Solvable potentials from below for a cosh-type well on the line

(a) A particle on the line has H = −d²/dx² + V with V = (1/4) cosh⁴x + 4 cosh²x (ħ²/2m = 1). E₀ < E₁ < … are its levels among even states. Bound the first levels from below, each by its own solvable potential, and enclose the spacing E₁ − E₀.
(b) As in (a), with V = (1/2) cosh⁴x + 4 cosh²x.

Bounds are rounded outwards (lower ones down, upper ones up). Percentages and bounds on E₁ − E₀ come from the rounded numbers as printed.

(a) Put y = sech²x ∈ (0, 1], so that y′ = −2y tanh x, tanh²x = 1 − y and V = 1/(4y²) + 4/y.

By the min–max principle, V ≥ V₀ + C everywhere puts each level at least C above the matching level of V₀. The best V₀ can differ for each n.

Level n = 0. The Pöschl–Teller potential V₀ = −6y has levels eₙ = −(2 − 2n)² for n < 1, and a continuum from 0. Since
  y²(V − V₀ − 81/8) = 1/4 + 4y − 81y²/8 + 6y³ = (y − 7/8)²(23/72 + 6y) + (1/18)(y − 5/16)² ≥ 0
min–max gives E₀ ≥ −4 + 81/8 = 49/8.

Level n = 1. The Pöschl–Teller potential V₀ = −20y has levels eₙ = −(4 − 2n)² for n < 2, and a continuum from 0. Since
  y²(V − V₀ − 19) = 1/4 + 4y − 19y² + 20y³ = (y − 1/2)²(1 + 20y) ≥ 0
min–max gives E₁ ≥ −4 + 19 = 15.

Level n = 2. The Pöschl–Teller potential V₀ = −42y has levels eₙ = −(6 − 2n)² for n < 3, and a continuum from 0. Since
  y²(V − V₀ − 27) = 1/4 + 4y − 27y² + 42y³ = (y − 1/3)²(1 + 42y) + 5/36 ≥ 0
min–max gives E₂ ≥ −4 + 27 = 23.

Upper bounds. The eigenvalues of H on any two-dimensional subspace, its Ritz values, lie above E₀ and E₁ in turn. Take φ = (sech x)^(7/2) and the orthogonal χ = (y − 7/8)φ. Matrix elements are taken as (g, Hh) = ∫(g′h′ + Vgh). Averaging over the normalized φ², ⟨yⁿ⁺¹⟩/⟨yⁿ⟩ = (2n + 7)/(2(n + 4)), so ⟨1/y²⟩ = 8/5, ⟨1/y⟩ = 6/5, ⟨y⟩ = 7/8, ⟨y²⟩ = 63/80 and ⟨y³⟩ = 231/320. Then
  (φ, Hφ) = ⟨1/(4y²) + 4/y + 49/4 − 49y/4⟩ = 2/5 + 24/5 + 49/4 − 343/32 = 1077/160
  (φ, Hχ) = ⟨−7/(32y²) − 13/(4y) − 215/32 + 959y/32 − 77y²/4⟩ = −7/20 − 39/10 − 215/32 + 6713/256 − 4851/320 = 121/1280
  (χ, Hχ) = ⟨49/(256y²) + 21/(8y) + 673/256 − 10001y/256 + 1023y²/16 − 121y³/4⟩ = 49/160 + 63/20 + 673/256 − 70007/2048 + 64449/1280 − 27951/1280 = 4261/10240
  ‖χ‖² = ⟨49/64 − 7y/4 + y²⟩ = 49/64 − 49/32 + 63/80 = 7/320
The Ritz values solve (E − 1077/160)(E − 4261/224) = 14641/35840, so E₀ ≤ 7211/560 − √((6883/1120)² + 14641/35840) < 6.70 and E₁ ≤ 7211/560 + √((6883/1120)² + 14641/35840) < 19.06.

So 6.12 ≤ E₀ ≤ 6.70 and 15.00 ≤ E₁ ≤ 19.06, which gives 8.30 ≤ E₁ − E₀ ≤ 12.94. Numerically (not certified) the levels are 6.648, 18.119 and 32.951, so the lower bounds 6.12, 15.00 and 23.00 miss by 4.6%, 27% and 87% of the first spacing.

(b) Put y = sech²x ∈ (0, 1], so that y′ = −2y tanh x, tanh²x = 1 − y and V = 1/(2y²) + 4/y.

Level n = 0. The Pöschl–Teller potential V₀ = −70y/9 has levels eₙ = −(7/3 − 2n)² for n < 7/6, and a continuum from 0. Since
  y²(V − V₀ − 239/20) = 1/2 + 4y − 239y²/20 + 70y³/9 = (y − 4/5)²(95/396 + 70y/9) + (14/55)(y − 7/6)² ≥ 0
min–max gives E₀ ≥ −49/9 + 239/20 = 1171/180.

Level n = 1. The Pöschl–Teller potential V₀ = −20y has levels eₙ = −(4 − 2n)² for n < 2, and a continuum from 0. Since
  y²(V − V₀ − 39/2) = 1/2 + 4y − 39y²/2 + 20y³ = 20y(y − 1/2)² + (1/2)(1 − y)² ≥ 0
min–max gives E₁ ≥ −4 + 39/2 = 31/2.

Level n = 2. The Pöschl–Teller potential V₀ = −56y has levels eₙ = −(7 − 2n)² for n < 7/2, and a continuum from 0. Since
  y²(V − V₀ − 34) = 1/2 + 4y − 34y² + 56y³ = (y − 1/3)²(10/3 + 56y) + 7/54 ≥ 0
min–max gives E₂ ≥ −9 + 34 = 25.

Upper bounds. Take φ = sech⁴x and the orthogonal χ = (y − 8/9)φ. Averaging over the normalized φ², ⟨yⁿ⁺¹⟩/⟨yⁿ⟩ = 2(n + 4)/(2n + 9), so ⟨1/y²⟩ = 35/24, ⟨1/y⟩ = 7/6, ⟨y⟩ = 8/9, ⟨y²⟩ = 80/99 and ⟨y³⟩ = 320/429. Then
  (φ, Hφ) = ⟨1/(2y²) + 4/y + 16 − 16y⟩ = 35/48 + 14/3 + 16 − 128/9 = 1033/144
  (φ, Hχ) = ⟨−4/(9y²) − 55/(18y) − 92/9 + 344y/9 − 24y²⟩ = −35/54 − 385/108 − 92/9 + 2752/81 − 640/33 = 521/3564
  (χ, Hχ) = ⟨32/(81y²) + 184/(81y) + 977/162 − 4156y/81 + 236y²/3 − 36y³⟩ = 140/243 + 644/243 + 977/162 − 33248/729 + 18880/297 − 3840/143 = 76183/208494
  ‖χ‖² = ⟨64/81 − 16y/9 + y²⟩ = 64/81 − 128/81 + 80/99 = 16/891
The Ritz values solve (E − 1033/144)(E − 76183/3744) = 271441/228096, so E₀ ≤ 11449/832 − √((49325/7488)² + 271441/228096) < 7.09 and E₁ ≤ 11449/832 + √((49325/7488)² + 271441/228096) < 20.44.

So 6.50 ≤ E₀ ≤ 7.09 and 15.50 ≤ E₁ ≤ 20.44, which gives 8.41 ≤ E₁ − E₀ ≤ 13.94. Numerically (not certified) the levels are 7.048, 19.372 and 35.517, so the lower bounds 6.50, 15.50 and 25.00 miss by 4.4%, 31% and 85% of the first spacing.